Charge transfer with three strictly correlated electrons on 9 sites of a square lattice

A finite lattice model has three electrons, at most one per site. The sites are A (1,0), B (0,1), C (2,2), D (7,0), E (6,1), F (7,1), G (6,2), H (7,2), J (6,3):

    A           D
  B           E F
      C       G H
              J

The softened Coulomb pair energy 240/(r + 2) is rounded to w = 80, 70, 60, 57, 46, 40, 39, 34, 34, 32, 31, 30, 30, 29, 27, 26 at squared distances r² = 1, 2, 4, 5, 10, 16, 17, 25, 26, 29, 34, 36, 37, 40, 49, 50. For 0 ≤ x ≤ 0.55 the mean occupations are ρ = A 0.1 + x, B 0.45, C 0.2, D x, E 0.55 − x, F 0.55 − x, G 0.45, H 0.45, J 0.25. A plan is a mixture of configurations (lists of occupied sites) with these means, and V(x) is the least mean repulsion of any plan.

The pair energies are
   B  C  D  E  F  G  H  J
A 70 57 30 34 30 32 29 31
B    57 26 30 27 30 26 29
C       32 39 34 40 34 39
D          70 80 57 60 46
E             80 80 70 60
F                70 80 57
G                   80 80
H                      70

Lower bounds. For a potential u on the sites, let c be the least of repulsion minus summed u over the 84 configurations. Averaging over a plan gives V(x) ≥ c + Σ u_i ρ_i(x), a line of slope u_A + u_D − u_E − u_F. Each u below is optimal at the stated x, and a configuration that attains c is in brackets.
1. At x = 0, u = (5, 0, 17, 57, 84, 78, 88, 81, 74) has c = 132 − 171 = −39 (AFG) and Σuρ = 187.55 − 100x, so V ≥ 148.55 − 100x.
2. At x = 0.55, u = (13, 7, 2, 0, 14, 11, 23, 22, 11) has c = 125 − 42 = 83 (ABH) and Σuρ = 41.6 − 12x, so V ≥ 124.6 − 12x.
3. Lines 1 and 2 cross at x ≈ 0.27, where u = (5, 0, 16, 11, 27, 25, 37, 34, 23) has c = 120 − 55 = 65 (ACH) and Σuρ = 70 − 36x, so V ≥ 135 − 36x.
4. Lines 1 and 3 cross at x ≈ 0.21, where u = (5, 0, 17, 54, 75, 69, 85, 78, 71) has c = 132 − 159 = −27 (AFG) and Σuρ = 174.2 − 85x, so V ≥ 147.2 − 85x.
5. Lines 2 and 3 cross at x ≈ 0.43, where u = (6, 0, 16, 12, 28, 23, 37, 34, 25) has c = 120 − 56 = 64 (ACH) and Σuρ = 70.05 − 33x, so V ≥ 134.05 − 33x.
6. Lines 1 and 4 cross at x = 0.09, where u = (5, 0, 17, 57, 81, 75, 88, 81, 74) has c = 132 − 168 = −36 (AFG) and Σuρ = 184.25 − 94x, so V ≥ 148.25 − 94x.
7. Lines 3 and 4 cross at x ≈ 0.25, where u = (5, 0, 16, 54, 74, 68, 84, 77, 70) has c = 132 − 157 = −25 (AFG) and Σuρ = 171.75 − 83x, so V ≥ 146.75 − 83x.
8. Lines 3 and 5 cross at x ≈ 0.32, where u = (5, 0, 16, 11, 27, 23, 37, 34, 25) has c = 120 − 55 = 65 (ACH) and Σuρ = 69.4 − 34x, so V ≥ 134.4 − 34x.
9. Lines 4 and 6 cross at x ≈ 0.12, where u = (5, 0, 17, 54, 78, 72, 88, 81, 74) has c = 132 − 165 = −33 (AFG) and Σuρ = 180.95 − 91x, so V ≥ 147.95 − 91x.

Upper bounds. At both ends, and wherever the highest line changes, a plan attains it:
x = 0: 0.3 BEH + 0.2 CFG + 0.15 BFG + 0.15 EHJ + 0.1 AFG + 0.1 EFJ costs 0.3·126 + 0.2·144 + 0.15·127 + 0.15·200 + 0.1·132 + 0.1·197 = 148.55.
Lines 1 and 6, x = 0.3/6 = 0.05: 0.3 BEH + 0.2 CFG + 0.15 AFG + 0.15 EHJ + 0.1 BFG + 0.05 BFJ + 0.05 DEJ costs 0.3·126 + 0.2·144 + 0.15·132 + 0.15·200 + 0.1·127 + 0.05·113 + 0.05·176 = 143.55.
Lines 6 and 9, x = 0.3/3 = 0.1: 0.4 BEH + 0.2 CFG + 0.15 AFG + 0.1 DGJ + 0.05 AFJ + 0.05 BFJ + 0.05 EHJ costs 0.4·126 + 0.2·144 + 0.15·132 + 0.1·183 + 0.05·118 + 0.05·113 + 0.05·200 = 138.85.
Lines 9 and 4, x = 0.75/6 = 0.125: 0.425 BEH + 0.2 CFG + 0.125 DGJ + 0.1 AFG + 0.1 AFJ + 0.025 AGH + 0.025 BFJ costs 0.425·126 + 0.2·144 + 0.125·183 + 0.1·132 + 0.1·118 + 0.025·141 + 0.025·113 = 136.575.
Lines 4 and 7, x = 0.45/2 = 0.225: 0.325 BEH + 0.2 CDG + 0.125 AGH + 0.125 BFJ + 0.1 AFG + 0.1 AFJ + 0.025 DGJ costs 0.325·126 + 0.2·129 + 0.125·141 + 0.125·113 + 0.1·132 + 0.1·118 + 0.025·183 = 128.075.
Lines 7 and 3, x = 11.75/47 = 0.25: 0.3 BEH + 0.2 CDG + 0.15 AFJ + 0.15 AGH + 0.1 BFJ + 0.05 AFG + 0.05 BDG costs 0.3·126 + 0.2·129 + 0.15·118 + 0.15·141 + 0.1·113 + 0.05·132 + 0.05·113 = 126.
Lines 3 and 8, x = 0.6/2 = 0.3: 0.25 BEH + 0.2 AFJ + 0.15 AGH + 0.15 BDG + 0.15 CDG + 0.05 ACH + 0.05 BFJ costs 0.25·126 + 0.2·118 + 0.15·141 + 0.15·113 + 0.15·129 + 0.05·120 + 0.05·113 = 124.2.
Lines 8 and 5, x = 0.35: 0.2 AFJ + 0.2 BDG + 0.2 BEH + 0.15 AGH + 0.1 ACH + 0.1 CDG + 0.05 BDJ costs 0.2·118 + 0.2·113 + 0.2·126 + 0.15·141 + 0.1·120 + 0.1·129 + 0.05·101 = 122.5.
Lines 5 and 2, x = 9.45/21 = 0.45: 0.3 BDG + 0.2 ACH + 0.15 AGH + 0.1 ADJ + 0.1 AFJ + 0.1 BEH + 0.05 BDJ costs 0.3·113 + 0.2·120 + 0.15·141 + 0.1·107 + 0.1·118 + 0.1·126 + 0.05·101 = 119.2.
x = 0.55: 0.3 BDG + 0.2 ACH + 0.2 ADJ + 0.15 AGH + 0.1 ABH + 0.05 BDJ costs 0.3·113 + 0.2·120 + 0.2·107 + 0.15·141 + 0.1·125 + 0.05·101 = 118.
Mixing neighbouring plans attains it in between, so V is exact throughout. Its greatest sag below its end-to-end chord is 8.66, and relative to that the largest gap was 45% with 2 lines, 21% with 3, 4.0% with 4, 2.8% with 5 and 0.58% with 6 to 8.

At a kink two potentials are optimal, so their difference stops a combination of counts n from fluctuating:
x | slope | in every optimal plan
0.05 | −100 → −94 | n(EF) = 1
0.1 | −94 → −91 | n(DEF) = 1
0.125 | −91 → −85 | n(ABCD) = 1
0.225 | −85 → −83 | n(ABD) = 1
0.25 | −83 → −36 | 47n(ABC) + 4n(DFH) = 51
0.3 | −36 → −34 | n(J) − n(F) = 0
0.35 | −34 → −33 | n(ADE) = 1
0.45 | −33 → −12 | 21n(AB) + 2n(DFH) = 23
For any bias b between −83 and −36, V(x) − bx is least at x = 0.25.